Umbrella motion of 3-aminopropiolonitrile

Let x measure the pyramidal distortion at the N of NH₂ in 3-aminopropiolonitrile (SMILES N#CC#CN), as mass-weighted distance from planarity along a relaxed path, in units of 0.61 √u Å. In cm⁻¹, on the whole line,

H = −45.3 d²/dx² + V, V = −999.8x² + 750.5x⁴.

V was fitted to MP2/def2-TZVPP energies for |x| ≤ 1.0 (rms error 2 cm⁻¹); the rounded numbers define H. Bound the lowest even and odd levels, E₀ and E₁, and their difference δ. All claims are about this model, not about experiment.

Bounds, including derived ones and any figure marked "at most", are rounded outwards (lower ones down, upper ones up). Widths, ratios and the percentage come from the printed numbers.

V has minima of −333.0 at x = ±0.816, with harmonic quantum 601.9. A tangent to V as a function of x² is an oscillator that lies under it:

V ≈ −349.1 + 23.882x² + 750.5(x² − 0.682)².

Dropping the last term gives E₀ ≥ −317, from −349.1 + √(45.3·23.882). That falls short of the best upper bound below by 93% of the zero-point energy, 220.1. The tangent at x² = 0.78 gives E₁ ≥ −193, from −456.6 + 3√(45.3·170.98).

Bazley and Fox keep part of what was dropped: R² ≥ RPR for any projector P. For that take

V = −7212.305 + 3653.3x² + 750.5(x² − 3.1)².

Its oscillator has states |n⟩ at −7212.305 + 406.810(2n + 1), and R = x² − 3.1 has ⟨n|R|n⟩ = 0.05568(2n + 1) − 3.1 and ⟨n + 2|R|n⟩ = 0.05568√((n + 1)(n + 2)). The rest of V is 750.5R². With P on the first N states of a given parity, only finitely many levels move. For N = 1, R|0⟩ = −3.044|0⟩ + 0.07874|2⟩, so the even block is

[150.1, −179.9; −179.9, −5173.6],

with lowest eigenvalue at least −5180; the first unmoved even level is −3551. The smaller of the two bounds E₀, and is still below the tangent bound. Upper ends in the table are Ritz values in the same N + 1 states.

N | E₀ | E₁ | δ | width/final δ | time
1 | [−5180, 9] | [−4370, 160] | [−4379, 5340] | 110 | 8 ms
2 | [−3562, −65] | [−2758, 30] | [−2693, 3592] | 72 | 8 ms
4 | [−405, −111] | [−32.3, −25.5] | [78, 380] | 3.5 | 8 ms
6 | [−112.957, −112.882] | [−26.245, −26.181] | [86.63, 86.78] | 0.0017 | 10 ms
8 | [−112.883373, −112.883334] | [−26.18367, −26.18352] | [86.69966, 86.69986] | 2.3×10⁻⁶ | 10 ms
10 | [−112.88333774, −112.88333717] | [−26.18353250, −26.18353216] | [86.699804, 86.699806] | 2.3×10⁻⁸ | 10 ms

The two brackets separate at N = 4. At N = 4 the lower bound on E₀ is off by at most 300 and the upper one by at most 1.9. The last row also gives E₂ in [320.91669, 320.91671] and E₃ in [667.53603, 667.53605]. Since E₀ < V(0) = 0, the ground state of 3-aminopropiolonitrile dips at planarity; the higher eigenvalues of the last row's matrices show that exactly 2 levels lie below the barrier. E₃ − E₂ is 4.0 times δ. The semiclassical estimate 601.9·exp(−0.238)/√(eπ) = 162, with the barrier integral at the harmonic level, is 1.87 times δ.

With the same V and other masses, and R chosen afresh for each:

change | kinetic coefficient | N | E₀ | δ | lower end/86.699804
D for H throughout | 25.8 | 10 | [−146.588, −146.587] | [33.565, 33.566] | 0.387
T for H throughout | 19 | 10 | [−164.526, −164.525] | [17.578, 17.579] | 0.203

Gaps and ratios use the printed bounds unless stated. Intermediate decimals and uncertified values are each rounded from full precision. The final bounds are the row N = 10, and the worked block is the row N = 1.